Proving Temple's hypothesis for ¹Σg⁺, ³Σu⁺, ¹Σu⁺ and ³Πu in Li₂⁴⁺ at R = 0.5 bohr

Two electrons move in the continuum around fixed nuclei: Li(1) and Li(2) are a distance R apart, where R = 0.5. In atomic units Ĥ = h₁ + h₂ + 1/r₁₂, with h = −∇²/2 − 3/r_Li(1) − 3/r_Li(2). Energies omit the nuclear repulsion, 9/0.5 = 18. The point group is D∞h, of whose rotations about the z axis only multiples of 45° are used to sort the states. In each of the sectors ¹Σg⁺ (totally symmetric), ³Σu⁺ (transforming like z), ¹Σu⁺ and ³Πu (transforming like x), the levels are E₀ ≤ E₁ ≤ …, with each multiplet counted once. How much repulsion must a bound on E₁ keep for Temple's inequality to bound E₀?

Bounds are rounded outwards (lower ones and ρ down, upper ones up). Gaps and widths come from the printed numbers, and the gaps are rounded up.

For a normalized ψ of K symmetrized correlated Gaussians, λ = ⟨Ĥ⟩ is an upper bound and r = (Ĥ − λ)ψ is the residual. If λ < ρ ≤ E₁, then (Ĥ − E₀)(Ĥ − ρ) ≥ 0, which gives Temple's E₀ ≥ λ − ‖r‖²/(ρ − λ). Even with half its kinetic energy, h is certified to stay above −16.6. So with T the electrons' kinetic energy and any s > 0, Ĥ + c ≥ (T + s)/2 for c = 33.2 + s/2. Dividing the product by Ĥ + c discounts the residual's short wavelengths, and gives the weighted bound E₀ ≥ λ − μ(ρ + c)/(ρ − λ) for a certified μ ≥ 2⟨r|(T + s)⁻¹|r⟩. Both norms are rounded up far enough to cover the rounding of λ.

The states of h below −0.91 are counted by the eigenvalues above 1 of its Birman–Schwinger kernel. Expanding that in 1300 Sturmians, with a bound on the rest, shows that eigenvalue number 31 is at most 0.924, so there are only 30: 6×σg + 4×σu + 4×πu + 2×πg + 2×δg + δu + φu. Gaussian orbitals |i⟩ approximate those, and 2×πu + σu + δg + πg + 2×σg more, marked °, allow for correlation. Bounds on their residuals prove h ≥ Σ eᵢ|i⟩⟨i| − 0.91(1 − P), where P projects on all 41. These are the main ones used below, with their radius about the centre of charge and their e:

orbital | √⟨r²⟩ | e
1σg | 0.452 | −11.242
1σu | 0.746 | −5.609
1πu | 1.02 | −4.066
2σg | 1.38 | −3.498
2σu | 2.0 | −2.254
3σg | 1.8 | −2.064
1πg | 1.8 | −2.026
2πu | 2.4 | −1.871
4σg | 2.8 | −1.685
3σu | 3.8 | −1.224
3πu | 3.1 | −1.132
4πu | 4.3 | −1.071
6σg | 4.8 | −0.988
5πu° | 2.7 | −0.363
5σu° | 1.5 | 0.025
3πg° | 1.5 | 0.104
7σg° | 1.4 | 0.228
8σg° | 1.7 | 0.466
6πu° | 0.81 | 4.889

Without repulsion a configuration has its bare energy, the sum of its e. A state with an electron outside P is only known to lie above −11.242 − 0.91 = −12.152, a ceiling on every bound from these orbitals. Bazley's projection restores part of the repulsion: by Cauchy–Schwarz, 1/r₁₂ is at least the operator that is (Q r₁₂ Q)⁻¹ on a set Q of configurations and 0 elsewhere, so that replacement lowers every level. A bound is set either by an eigenvalue of the matrix inside Q or by something left outside. Q starts from the lowest two configurations. Each later step adds the lowest one outside if that holds the bound down, and otherwise the one that gains most at that step. The first few give a certificate: with their bare energies D on a diagonal and a rounded matrix M ≥ Q r₁₂ Q, completing squares in D + M⁻¹ − x leaves as many negative ones as there are eigenvalues below x. That is done with the exact M⁻¹ and shown rounded, without terms under 0.0005, and rounding M and x can leave it a little below the table's row for the same configurations. The conclusions use each table's last row, and not these short certificates. Each table also shows how far below λ the two bounds on E₀ fall with that ρ, rounded up.

¹Σg⁺ has 8·9/2 (σg⊗σg) + 5·6/2 (σu⊗σu) + 6·7/2 (πu⊗πu) + 3·4/2 (πg⊗πg) + 3·4/2 (δg⊗δg) + 1·2/2 (δu⊗δu) + 1·2/2 (φu⊗φu) = 86 configurations. With K = 128 (16 s), λ = −20.31460221, ‖r‖² = 0.583, s = 10, c = 38.2 and μ = 1.73×10⁻⁶.

added to Q | its bare energy | ρ set by | ρ | ρ − λ | Temple gap | weighted gap
nothing |  | 1σg 2σg | −14.740 | 5.57460221 | 0.105 | 0.00000729
(1σg)² | −11.242 − 11.242 = −22.484 | 1σg 2σg | −14.740 | 5.57460221 | 0.105 | 0.00000729
1σg 2σg | −11.242 − 3.498 = −14.740 | Q's matrix | −13.966 | 6.34860221 | 0.0919 | 0.00000661
1σg 4σg | −11.242 − 1.685 = −12.927 | Q's matrix | −13.939 | 6.37560221 | 0.0915 | 0.00000659
1σg 8σg° | −11.242 + 0.466 = −10.776 | Q's matrix | −13.903 | 6.41160221 | 0.0910 | 0.00000656
1σg 6σg | −11.242 − 0.988 = −12.230 | Q's matrix | −13.879 | 6.43560221 | 0.0906 | 0.00000654
(1πu)² | −4.066 − 4.066 = −8.132 | Q's matrix | −13.868 | 6.44660221 | 0.0905 | 0.00000653
all 86 |  | Q's matrix | −13.825 | 6.48960221 | 0.0899 | 0.00000650

Dropping the repulsion already gives ρ > λ. For the first three, with x = −13.94:

rows of M | rows of M⁻¹, to four decimals | diagonal of D + M⁻¹ − x
0.581  −0.155  −0.064 | 1.7899  0.2271  0.0738 | −6.7541
−0.155  1.343  −0.374 | 0.2271  0.8033  0.1165 | 0.0033
−0.064  −0.374  2.704 | 0.0738  0.1165  0.3877 | 1.4007

The quadratic form is about −6.754(v₁ − 0.034v₂ − 0.011v₃)² + 1.401(v₃ + 0.085v₂)² + 0.0008v₂². Outside Q nothing is below 1σg 3σg at −13.306, so E₁ ≥ −13.94, against the table's −13.939.

³Σu⁺ has 8·5 (σg⊗σu) + 6·3 (πu⊗πg) + 3·1 (δg⊗δu) = 61 configurations. With K = 128 (11 s), λ = −15.5819372, ‖r‖² = 0.711, s = 10, c = 38.2 and μ = 6.33×10⁻⁶.

added to Q | its bare energy | ρ set by | ρ | ρ − λ | Temple gap | weighted gap
nothing |  | 1σg 2σu | −13.496 | 2.0859372 | 0.341 | 0.0000750
1σg 1σu | −11.242 − 5.609 = −16.851 | 1σg 2σu | −13.496 | 2.0859372 | 0.341 | 0.0000750
1σg 2σu | −11.242 − 2.254 = −13.496 | Q's matrix | −12.958 | 2.6239372 | 0.271 | 0.0000609
1σg 5σu° | −11.242 + 0.025 = −11.217 | Q's matrix | −12.940 | 2.6419372 | 0.270 | 0.0000606
1σg 3σu | −11.242 − 1.224 = −12.466 | Q's matrix | −12.914 | 2.6679372 | 0.267 | 0.0000600
1σu 7σg° | −5.609 + 0.228 = −5.381 | Q's matrix | −12.911 | 2.6709372 | 0.267 | 0.0000600
1πu 1πg | −4.066 − 2.026 = −6.092 | Q's matrix | −12.910 | 2.6719372 | 0.267 | 0.0000600
all 61 |  | Q's matrix | −12.900 | 2.6819372 | 0.266 | 0.0000598

Dropping the repulsion already gives ρ > λ. For the first three, with x = −12.941:

rows of M | rows of M⁻¹, to four decimals | diagonal of D + M⁻¹ − x
0.901  −0.187  −0.108 | 1.1546  0.1339  0.1411 | −2.7554
−0.187  1.911  −0.283 | 0.1339  0.5586  0.1498 | 0.0036
−0.108  −0.283  1.152 | 0.1411  0.1498  0.9181 | 2.6421

The quadratic form is about −2.755(v₁ − 0.049v₂ − 0.051v₃)² + 2.649(v₃ + 0.059v₂)² + 0.0008v₂². Outside Q nothing is below 1σg 3σu at −12.466, so E₁ ≥ −12.941, against the table's −12.940.

¹Σu⁺ has 8·5 (σg⊗σu) + 6·3 (πu⊗πg) + 3·1 (δg⊗δu) = 61 configurations. With K = 256 (49 s), λ = −15.0009717, ‖r‖² = 0.450, s = 10, c = 38.2 and μ = 1.81×10⁻⁶.

added to Q | its bare energy | ρ set by | ρ | ρ − λ | Temple gap | weighted gap
nothing |  | 1σg 2σu | −13.496 | 1.5049717 | 0.300 | 0.0000298
1σg 1σu | −11.242 − 5.609 = −16.851 | 1σg 2σu | −13.496 | 1.5049717 | 0.300 | 0.0000298
1σg 2σu | −11.242 − 2.254 = −13.496 | Q's matrix | −12.931 | 2.0699717 | 0.218 | 0.0000221
1σg 5σu° | −11.242 + 0.025 = −11.217 | Q's matrix | −12.901 | 2.0999717 | 0.215 | 0.0000219
1σg 3σu | −11.242 − 1.224 = −12.466 | Q's matrix | −12.864 | 2.1369717 | 0.211 | 0.0000215
1σu 2σg | −5.609 − 3.498 = −9.107 | Q's matrix | −12.857 | 2.1439717 | 0.210 | 0.0000214
1σu 7σg° | −5.609 + 0.228 = −5.381 | Q's matrix | −12.853 | 2.1479717 | 0.210 | 0.0000214
all 61 |  | Q's matrix | −12.838 | 2.1629717 | 0.209 | 0.0000213

Dropping the repulsion already gives ρ > λ. For the first three, with x = −12.901:

rows of M | rows of M⁻¹, to four decimals | diagonal of D + M⁻¹ − x
0.684  −0.236  −0.160 | 1.6169  0.2478  0.2966 | −2.3331
−0.236  1.899  −0.300 | 0.2478  0.5878  0.1923 | −0.0072
−0.160  −0.300  1.123 | 0.2966  0.1923  0.9841 | 2.6681

The quadratic form is about 2.668(v₃ + 0.111v₁ + 0.072v₂)² − 2.366(v₁ − 0.096v₂)² + 0.0006v₂². Outside Q nothing is below 1σg 3σu at −12.466, so E₁ ≥ −12.901.

³Πu has 8·6 (σg⊗πu) + 5·3 (σu⊗πg) + 6·3 (πu⊗δg) + 3·1 (πg⊗δu) + 3·1 (δg⊗φu) = 87 configurations. With K = 128 (24 s), λ = −14.251186, ‖r‖² = 0.431, s = 10, c = 38.2 and μ = 9.21×10⁻⁶. This ψ also reaches ³Φu, which Bazley's bound puts above −12.152.

added to Q | its bare energy | ρ set by | ρ | ρ − λ | Temple gap | weighted gap
nothing |  | 1σg 2πu | −13.113 | 1.138186 | 0.379 | 0.000203
1σg 1πu | −11.242 − 4.066 = −15.308 | 1σg 2πu | −13.113 | 1.138186 | 0.379 | 0.000203
1σg 2πu | −11.242 − 1.871 = −13.113 | Q's matrix | −12.653 | 1.598186 | 0.270 | 0.000148
1σg 4πu | −11.242 − 1.071 = −12.313 | Q's matrix | −12.638 | 1.613186 | 0.268 | 0.000146
1σg 5πu° | −11.242 − 0.363 = −11.605 | Q's matrix | −12.618 | 1.633186 | 0.264 | 0.000145
1σg 6πu° | −11.242 + 4.889 = −6.353 | Q's matrix | −12.611 | 1.640186 | 0.263 | 0.000144
1σu 3πg° | −5.609 + 0.104 = −5.505 | Q's matrix | −12.610 | 1.641186 | 0.263 | 0.000144
all 87 |  | Q's matrix | −12.598 | 1.653186 | 0.261 | 0.000143

Dropping the repulsion already gives ρ > λ. For the first three, with x = −12.639:

rows of M | rows of M⁻¹, to four decimals | diagonal of D + M⁻¹ − x
1.076  −0.281  −0.111 | 0.9689  0.1326  0.0476 | −1.7001
−0.281  2.286  −0.649 | 0.1326  0.4764  0.0797 | 0.0024
−0.111  −0.649  4.064 | 0.0476  0.0797  0.2601 | 0.5861

The quadratic form is about −1.700(v₁ − 0.078v₂ − 0.028v₃)² + 0.587(v₃ + 0.142v₂)² + 0.0009v₂². Outside Q nothing is below 1σg 3πu at −12.374, so E₁ ≥ −12.639, against the table's −12.638.

Below, E₀ is enclosed by λ and the smallest gap. Separate Ritz calculations bound E₁ from above. The width of E₀'s enclosure is given relative to the ionization energy (the ion's ground energy, from a separate trial function, less this level's upper bound: −11.241 + 20.314 = 9.073 for ¹Σg⁺, −11.241 + 15.581 = 4.340 for ³Σu⁺, −11.241 + 15.000 = 3.759 for ¹Σu⁺, −11.241 + 14.251 = 3.010 for ³Πu).

sector | leading configurations of E₀ → E₁ (uncertified) | E₀ | width | E₁ | E₁ − E₀
¹Σg⁺ | (1σg)² (99%) → 1σg 2σg (95%) | [−20.31460871, −20.31460221] | 0.000072% | [−13.825, −13.787] | [6.489, 6.528]
³Σu⁺ | 1σg 1σu (99%) → 1σg 2σu (95%) | [−15.5819970, −15.5819372] | 0.0014% | [−12.9, −12.888] | [2.681, 2.694]
¹Σu⁺ | 1σg 1σu (95%) → 1σg 2σu (88%) | [−15.0009930, −15.0009717] | 0.00057% | [−12.838, −12.780] | [2.162, 2.221]
³Πu | 1σg 1πu (98%) → 1σg 2πu (93%) | [−14.251329, −14.251186] | 0.0048% | [−12.598, −12.587] | [1.653, 1.665]

The second Ritz value of ψ's Gaussians, −13.650 in ¹Σg⁺, −12.851 in ³Σu⁺ and −12.568 in ³Πu, is above E₁ and would be a false ρ. The lowest triplet is ³Σu⁺, as the same methods give ³Πu ≥ −14.251329, ³Σg⁺ ≥ −13.932, ³Πg ≥ −12.664 and at least −12.616 in every other sector.